Squares of differential operators for a quartic dispersion

(a) On the line, with p = −i d/dx, let H = p⁴ − 2p² + 4x⁴ + x². Enclose E₀, the infimum of ⟨H⟩.
(b) As in (a), with H = p⁴ − 2p² + 4x⁴ + 2x².
(c) As in (a), with H = p⁴ − 2p² + 4x⁴ + 3x².

Bounds are rounded outwards (lower ones down, upper ones up). Gaps and percentages come from the rounded numbers as printed.

(a) H is real, so take ψ real. Products are reduced by parts: ∫fψψ′ = −½∫f′ψ², ∫fψ′ψ″ = −½∫f′ψ′² and ∫fψψ″ = ∫(½f″ψ² − fψ′²).

The squares
  ‖ψ″ + (6/5)ψ‖² = ⟨p⁴ − (12/5)p² + 36/25⟩
  4‖x²ψ − (1/5)ψ‖² = ⟨4x⁴ − (8/5)x² + 4/25⟩
  (2/5)‖ψ′ + (5/2)xψ‖² = ⟨(2/5)p² + (5/2)x² − 1⟩
  (1/10)‖xψ‖² = ⟨(1/10)x²⟩
add up to ⟨H + 3/5⟩, so E₀ ≥ −3/5 = −0.6.

Mixing xψ′ into the squares does better:
  ‖ψ″ + 2x²ψ + 2xψ′ + (6/5)ψ‖² = ⟨p⁴ − (22/5)p² + 4x⁴ − (36/5)x² + 76/25⟩
  (12/5)‖ψ′ + (11/6)xψ‖² = ⟨(12/5)p² + (121/15)x² − 22/5⟩
  (2/15)‖xψ‖² = ⟨(2/15)x²⟩
These add up to ⟨H − 34/25⟩, so E₀ ≥ 34/25 = 1.36.

The state e^(−3x²/4) has ⟨p⁴⟩ = 27/16, ⟨p²⟩ = 3/4, ⟨x⁴⟩ = 1/3 and ⟨x²⟩ = 1/3, so E₀ ≤ 27/16 − 3/2 + 4/3 + 1/3 = 89/48 < 1.855.

The state (1 − x²/4)e^(−x²/2) has ⟨p⁴⟩ = 131/68, ⟨p²⟩ = 29/34, ⟨x⁴⟩ = 19/68 and ⟨x²⟩ = 31/102, so E₀ ≤ 131/68 − 29/17 + 19/17 + 31/102 = 335/204 < 1.643.

So 1.360 ≤ E₀ ≤ 1.643, a gap of 11% of the height above the least value of H's Weyl symbol (2.55). Numerically (uncertified) E₀ ≈ 1.5485. On the same scale the lower bounds −0.600 and 1.360 miss it by 84% and 7.4%, and the upper bounds 1.855 and 1.643 by 12% and 3.7%.

(b) The squares
  ‖ψ″ + (5/4)ψ‖² = ⟨p⁴ − (5/2)p² + 25/16⟩
  4‖x²ψ − (3/16)ψ‖² = ⟨4x⁴ − (3/2)x² + 9/64⟩
  (1/2)‖ψ′ + (5/2)xψ‖² = ⟨(1/2)p² + (25/8)x² − 5/4⟩
  (3/8)‖xψ‖² = ⟨(3/8)x²⟩
add up to ⟨H + 29/64⟩, so E₀ ≥ −29/64 > −0.46.

Mixing xψ′ into the squares does better:
  ‖ψ″ + 2x²ψ + 2xψ′ + (7/5)ψ‖² = ⟨p⁴ − (24/5)p² + 4x⁴ − (32/5)x² + 79/25⟩
  (14/5)‖ψ′ + (12/7)xψ‖² = ⟨(14/5)p² + (288/35)x² − 24/5⟩
  (6/35)‖xψ‖² = ⟨(6/35)x²⟩
These add up to ⟨H − 41/25⟩, so E₀ ≥ 41/25 = 1.64.

The state e^(−3x²/4) has ⟨p⁴⟩ = 27/16, ⟨p²⟩ = 3/4, ⟨x⁴⟩ = 1/3 and ⟨x²⟩ = 1/3, so E₀ ≤ 27/16 − 3/2 + 4/3 + 2/3 = 35/16 < 2.19.

The state (1 − x²/4)e^(−x²/2) has ⟨p⁴⟩ = 131/68, ⟨p²⟩ = 29/34, ⟨x⁴⟩ = 19/68 and ⟨x²⟩ = 31/102, so E₀ ≤ 131/68 − 29/17 + 19/17 + 31/51 = 397/204 < 1.95.

So 1.64 ≤ E₀ ≤ 1.95, a gap of 11% of the height above the least value of H's Weyl symbol (2.84). Numerically (uncertified) E₀ ≈ 1.844. On the same scale the lower bounds −0.46 and 1.64 miss it by 81% and 7.2%, and the upper bounds 2.19 and 1.95 by 12% and 3.7%.

(c) The squares
  ‖ψ″ + (4/3)ψ‖² = ⟨p⁴ − (8/3)p² + 16/9⟩
  4‖x²ψ − (1/6)ψ‖² = ⟨4x⁴ − (4/3)x² + 1/9⟩
  (2/3)‖ψ′ + (5/2)xψ‖² = ⟨(2/3)p² + (25/6)x² − 5/3⟩
  (1/6)‖xψ‖² = ⟨(1/6)x²⟩
add up to ⟨H + 2/9⟩, so E₀ ≥ −2/9 > −0.23.

Mixing xψ′ into the squares does better:
  ‖ψ″ + 2x²ψ + 2xψ′ + (4/3)ψ‖² = ⟨p⁴ − (14/3)p² + 4x⁴ − (20/3)x² + 28/9⟩
  (8/3)‖ψ′ + (15/8)xψ‖² = ⟨(8/3)p² + (75/8)x² − 5⟩
  (7/24)‖xψ‖² = ⟨(7/24)x²⟩
These add up to ⟨H − 17/9⟩, so E₀ ≥ 17/9 > 1.88.

The state e^(−x²) has ⟨p⁴⟩ = 3, ⟨p²⟩ = 1, ⟨x⁴⟩ = 3/16 and ⟨x²⟩ = 1/4, so E₀ ≤ 3 − 2 + 3/4 + 3/4 = 5/2 = 2.5.

The state (1 − x²/4)e^(−5x²/8) has ⟨p⁴⟩ = 13425/5312, ⟨p²⟩ = 635/664, ⟨x⁴⟩ = 84/415 and ⟨x²⟩ = 22/83, so E₀ ≤ 13425/5312 − 635/332 + 336/415 + 66/83 = 58949/26560 < 2.22.

So 1.88 ≤ E₀ ≤ 2.22, a gap of 11% of the height above the least value of H's Weyl symbol (3.13). Numerically (uncertified) E₀ ≈ 2.130. On the same scale the lower bounds −0.23 and 1.88 miss it by 75% and 8.0%, and the upper bounds 2.50 and 2.22 by 12% and 2.9%.